Ground-state bootstrap of a triangle of quartic oscillators

On the whole of ℝ³, with ħ = 1, H = ½(p_x² + p_y² + p_z²) + V and
  V = (x² + y² + z²) + (x⁴ + y⁴ + z⁴) + 0.5xy − 2(xz + yz) + 0.1(x + y + z).
Bound the ground energy E₀ on both sides.

Bounds, including derived ones, are rounded outwards (lower ones down, upper ones up). Widths, growth factors and percentages come from the printed numbers, and keep two significant digits.

Expanded, V = x⁴ + y⁴ + z⁴ + x² + 0.5xy − 2xz + y² − 2yz + z² + 0.1x + 0.1y + 0.1z. The ground state is invariant under (x, y) → (y, x). The partial derivatives of V are
  V_x = 4x³ + 2x + 0.5y − 2z + 0.1
  V_y = 4y³ + 0.5x + 2y − 2z + 0.1
  V_z = 4z³ − 2x − 2y + 2z + 0.1
Stationarity, ⟨[H, O]⟩ = 0, gives
  O = xp_x: ⟨p_x²⟩ = 4⟨x⁴⟩ + 2⟨x²⟩ + 0.5⟨xy⟩ − 2⟨xz⟩ + 0.1⟨x⟩
  O = zp_z: ⟨p_z²⟩ = 4⟨z⁴⟩ − 2⟨xz⟩ − 2⟨yz⟩ + 2⟨z²⟩ + 0.1⟨z⟩
  O = p_x: 4⟨x³⟩ + 2⟨x⟩ + 0.5⟨y⟩ − 2⟨z⟩ + 0.1 = 0
  O = p_z: 4⟨z³⟩ − 2⟨x⟩ − 2⟨y⟩ + 2⟨z⟩ + 0.1 = 0
  O = xp_z − zp_x: −4⟨x³z⟩ + 4⟨xz³⟩ − 2⟨x²⟩ − 2⟨xy⟩ − 0.5⟨yz⟩ + 2⟨z²⟩ + 0.1⟨x⟩ − 0.1⟨z⟩ = 0
So E₀ = ⟨ε⟩, with ε = 3x⁴ + 3y⁴ + 3z⁴ + 2x² + xy − 4xz + 2y² − 4yz + 2z² + 0.15x + 0.15y + 0.15z.

Every state has ⟨O†O⟩ ≥ 0, and the ground state also has ⟨O†[H, O]⟩ ≥ 0, as O cannot lower its energy. For O = ∂_x + W, with a polynomial W, these are ⟨P⟩ ≥ 0 and ⟨N⟩ ≥ 0, where
  P = xV_x + W² − W_x, N = ½V_xx − 2WV_x + 0.5|∇W|², and likewise in the other variables.

From below:
  O = ∂_x + 0.1 + 1.7x − 0.6z − 0.1x²: P₁ = 4.01x⁴ − 0.34x³ + 0.12x²z + 4.87x² + 0.5xy − 4.04xz + 0.36z² + 0.64x − 0.12z − 1.69
  O = ∂_y + 0.1 + 1.7y − 0.6z − 0.1y²: P₂ = 4.01y⁴ − 0.34y³ + 0.12y²z + 0.5xy + 4.87y² − 4.04yz + 0.36z² + 0.64y − 0.12z − 1.69
  O = ∂_z + 0.1 − 0.6x − 0.6y + 1.7z − 0.1z²: P₃ = 4.01z⁴ + 0.12xz² + 0.12yz² − 0.34z³ + 0.36x² + 0.72xy − 4.04xz + 0.36y² − 4.04yz + 4.87z² − 0.12x − 0.12y + 0.64z − 1.69
  ε − 0.5P₁ − 0.5P₂ − 0.5P₃ = 0.995x⁴ + 0.995y⁴ + 0.995z⁴ + 0.17x³ − 0.06x²z − 0.06xz² + 0.17y³ − 0.06y²z − 0.06yz² + 0.17z³ − 0.615x² + 0.14xy + 0.04xz − 0.615y² + 0.04yz − 0.795z² − 0.11x − 0.11y − 0.05z + 2.535
This equals 2.09 + vᵀGv, where the positive pivots of G's Gaussian elimination show that it is a sum of squares:
  v = (z², y², x², z, y, x, 1), G = [0.995, 0, 0, 0.085, −0.03, −0.03, −0.41; 0, 0.995, 0, −0.03, 0.085, 0, −0.35; 0, 0, 0.995, −0.03, 0, 0.085, −0.35; 0.085, −0.03, −0.03, 0.025, 0.02, 0.02, −0.025; −0.03, 0.085, 0, 0.02, 0.085, 0.07, −0.055; −0.03, 0, 0.085, 0.02, 0.07, 0.085, −0.055; −0.41, −0.35, −0.35, −0.025, −0.055, −0.055, 0.445], pivots ≈ 1.0, 1.0, 1.0, 0.016, 0.037, 0.014, 0.010
Hence E₀ ≥ 2.09.

From above:
  O = ∂_x + 2.8x: N₄ = −22.4x⁴ − 5.2x² − 2.8xy + 11.2xz − 0.56x + 4.92
  O = ∂_y + 2.8y: N₅ = −22.4y⁴ − 2.8xy − 5.2y² + 11.2yz − 0.56y + 4.92
  O = ∂_z + 3z: N₆ = −24z⁴ + 12xz + 12yz − 6z² − 0.6z + 5.5
  −ε − 0.19N₄ − 0.19N₅ − 0.16N₆ + 0.03V_x + 0.03V_y + 0.04V_z = 1.256x⁴ + 1.256y⁴ + 0.84z⁴ + 0.12x³ + 0.12y³ + 0.16z³ − 1.012x² + 0.064xy − 0.048xz − 1.012y² − 0.048yz − 1.04z² − 0.0486x − 0.0486y − 0.094z − 2.7396
This equals −3.55 + vᵀGv:
  v = (z², y², x², z, y, x, 1), G = [0.84, 0, 0, 0.08, 0, 0, −0.54; 0, 1.256, 0, 0, 0.06, 0, −0.53; 0, 0, 1.256, 0, 0, 0.06, −0.53; 0.08, 0, 0, 0.04, −0.024, −0.024, −0.047; 0, 0.06, 0, −0.024, 0.048, 0.032, −0.0243; 0, 0, 0.06, −0.024, 0.032, 0.048, −0.0243; −0.54, −0.53, −0.53, −0.047, −0.0243, −0.0243, 0.8104], pivots ≈ 0.84, 1.3, 1.3, 0.032, 0.027, 0.020, 0.014
Hence E₀ ≤ 3.55.

Give weight 1 to x, y and z and weight 2 to each momentum. Both conditions, for all O up to a total weight, and stationarity, for products of two such O, form a semidefinite program in the moments. Its least and greatest ⟨H⟩ bound E₀, and its duals are checked exactly. The width between the bounds is relative to the zero-point energy, E₀ − min V ≈ 2.84.

constraints | free moments | lower | upper | width | seconds
⟨V⟩ with position moments only | 21 | −0.1725 | none | — | 0.03
weight 2, without ⟨O†[H, O]⟩ ≥ 0 | 18 | 2.20 | none | — | 0.04
weight 2 (13 operators) | 28 | 2.20 | 3.44 | 0.44 | 0.06
weight 3 (32 operators) | 78 | 2.6620 | 2.707 | 0.016 | 0.5
weight 4 (71 operators) | 149 | 2.665376 | 2.66582 | 1.6×10⁻⁴ | 4
weight 5 (140 operators) | 297 | 2.66539263 | 2.66539328 | 2.3×10⁻⁷ | 60

Trial states give E₀ ≤ 2.78 (Hartree product) and E₀ ≤ 2.66539267 (24 oscillator states a variable). The bootstrap's upper bound passes the first at weight 3.

With constraints left out at weight 3, each bound's distance from the opposite end of the best interval, [2.66539263, 2.66539267], grows by the factor in brackets:

restriction | lower | upper
no O above weight 2 mixes variables | 2.6584 (×2.1) | 2.721 (×1.3)
no O above weight 2 mixes three variables | 2.6620 (×1.0) | 2.707 (×1.0)
⟨O†O⟩ only without momenta | 1.31 (×400) | 3.26 (×14)
⟨O†[H, O]⟩ ≥ 0 only to weight 2, stationarity kept | 2.20 (×140) | 3.44 (×19)
⟨O†O⟩ only to weight 2 | 2.20 (×140) | 3.44 (×19)

The same constraints bound other means. The further columns are uncertified.

mean of | certified at weight 3 | a loose optimum at weight 2, without ⟨O†[H, O]⟩ ≥ 0 | Hartree product state
x | [−0.051, −0.032] | −0.025 | −0.043
z | [−0.070, −0.042] | −0.030 | −0.060
x² | [0.2430, 0.2526] | 0.33 | 0.24
z² | [0.256, 0.272] | 0.38 | 0.24
xy | [0.0020, 0.0110] | 0.032 | 0.0019
yz | [0.053, 0.064] | 0.12 | 0.0026
x⁴ | [0.1707, 0.1790] | 0.11 | 0.15
p_x² | [1.070, 1.091] | 0.86 | 1.08

The covariance of x and y is in [−0.001, 0.010], which leaves its sign open. The variance of z is at least 0.251, so the dipole sum rule makes its polarizability at least 4 × 0.251² ≥ 0.252. A Gaussian with variances 0.23, 0.23 and 0.23, centred at (−0.04, −0.04, −0.05), gives E₀ ≤ 2.790, above the best upper bound by 4.4% of the zero-point energy.